A rotor, row by row in Fourier space

(a) A particle on a ring has H = (p − 1/2)² + V on 2π-periodic functions, with p = −i d/dθ and V = −cos θ. Enclose its lowest energy E₀.
(b) As in (a), with V = −2 cos θ.
(c) As in (a), with V = −6 cos θ.

Bounds are rounded outwards (lower ones down, upper ones up). Gaps and percentages come from the rounded numbers as printed.

(a) On e^(inθ), H has the diagonal dₙ = (n − 1/2)², with −1/2 at distance 1. For weights wₙ > 0, 2|ab| ≤ ta² + b²/t with t = wₘ/wₙ on each link shows that H ≥ E if (dₙ − E)wₙ ≥ Σ|Hₙₘ|wₘ, summed over m ≠ n, in every row. Start from w = 1 and raise the weights to the least integers that work.

For E = −1/2 the weights are 2, 2 at n = 0, …, 1, and by symmetry half the rows suffice:
  n = 1: (3/4)·2 = 3/2 ≥ (1/2)(2 + 1) = 3/2
Further out w = 1, the left side is at least 11/4 and the right at most 3/2. So E₀ ≥ −1/2 = −0.5.

For E = −9/25 the weights are 3, 14, 14, 3 at n = −1, …, 2, and by symmetry half the rows suffice:
  n = 1: (61/100)·14 = 427/50 ≥ (1/2)(14 + 3) = 17/2
  n = 2: (261/100)·3 = 783/100 ≥ (1/2)(14 + 1) = 15/2
Further out w = 1, the left side is at least 661/100 and the right at most 2. So E₀ ≥ −9/25 = −0.36.

The amplitudes 1, 5, 5, 1 from n = −1 give E₀ ≤ [9/4 + 25/4 + 25/4 + 9/4 − (5 + 25 + 5)]/(1 + 25 + 25 + 1) = −9/26 < −0.3461.

So −0.3600 ≤ E₀ ≤ −0.3461, a gap of 2.1% of the zero-point energy (0.652). Numerically (uncertified) E₀ ≈ −0.34767. On the same scale the lower bounds −0.5000 and −0.3600 miss it by 23% and 1.9%, and the upper by 0.24%.

(b) On e^(inθ), H has the diagonal dₙ = (n − 1/2)², with −1 at distance 1.

For E = −5/4 the weights are 2, 2 at n = 0, …, 1, and by symmetry half the rows suffice:
  n = 1: (3/2)·2 = 3 ≥ (2 + 1) = 3
Further out w = 1, the left side is at least 7/2 and the right at most 3. So E₀ ≥ −5/4 = −1.25.

For E = −11/10 the weights are 3, 9, 9, 3 at n = −1, …, 2, and by symmetry half the rows suffice:
  n = 1: (27/20)·9 = 243/20 ≥ (9 + 3) = 12
  n = 2: (67/20)·3 = 201/20 ≥ (9 + 1) = 10
Further out w = 1, the left side is at least 147/20 and the right at most 4. So E₀ ≥ −11/10 = −1.1.

The amplitudes 1, 4, 13, 13, 4, 1 from n = −2 give E₀ ≤ [25/4 + 36 + 169/4 + 169/4 + 36 + 25/4 − 2(4 + 52 + 169 + 52 + 4)]/(1 + 16 + 169 + 169 + 16 + 1) = −131/124 < −1.056.

So −1.100 ≤ E₀ ≤ −1.056, a gap of 4.7% of the zero-point energy (0.935). Numerically (uncertified) E₀ ≈ −1.0648. On the same scale the lower bounds −1.250 and −1.100 miss it by 20% and 3.8%, and the upper by 0.94%.

(c) On e^(inθ), H has the diagonal dₙ = (n − 1/2)², with −3 at distance 1.

For E = −9/2 the weights are 2, 4, 7, 7, 4, 2 at n = −2, …, 3, and by symmetry half the rows suffice:
  n = 1: (19/4)·7 = 133/4 ≥ 3(7 + 4) = 33
  n = 2: (27/4)·4 = 27 ≥ 3(7 + 2) = 27
  n = 3: (43/4)·2 = 43/2 ≥ 3(4 + 1) = 15
Further out w = 1, the left side is at least 67/4 and the right at most 9. So E₀ ≥ −9/2 = −4.5.

For E = −35/8 the weights are 4, 13, 24, 24, 13, 4 at n = −2, …, 3, and by symmetry half the rows suffice:
  n = 1: (37/8)·24 = 111 ≥ 3(24 + 13) = 111
  n = 2: (53/8)·13 = 689/8 ≥ 3(24 + 4) = 84
  n = 3: (85/8)·4 = 85/2 ≥ 3(13 + 1) = 42
Further out w = 1, the left side is at least 133/8 and the right at most 15. So E₀ ≥ −35/8 = −4.375.

The amplitudes 1, 4, 8, 8, 4, 1 from n = −2 give E₀ ≤ [25/4 + 36 + 16 + 16 + 36 + 25/4 − 6(4 + 32 + 64 + 32 + 4)]/(1 + 16 + 64 + 64 + 16 + 1) = −1399/324 < −4.317.

So −4.375 ≤ E₀ ≤ −4.317, a gap of 3.5% of the zero-point energy (1.67). Numerically (uncertified) E₀ ≈ −4.3330. On the same scale the lower bounds −4.500 and −4.375 miss it by 10% and 2.5%, and the upper by 0.96%.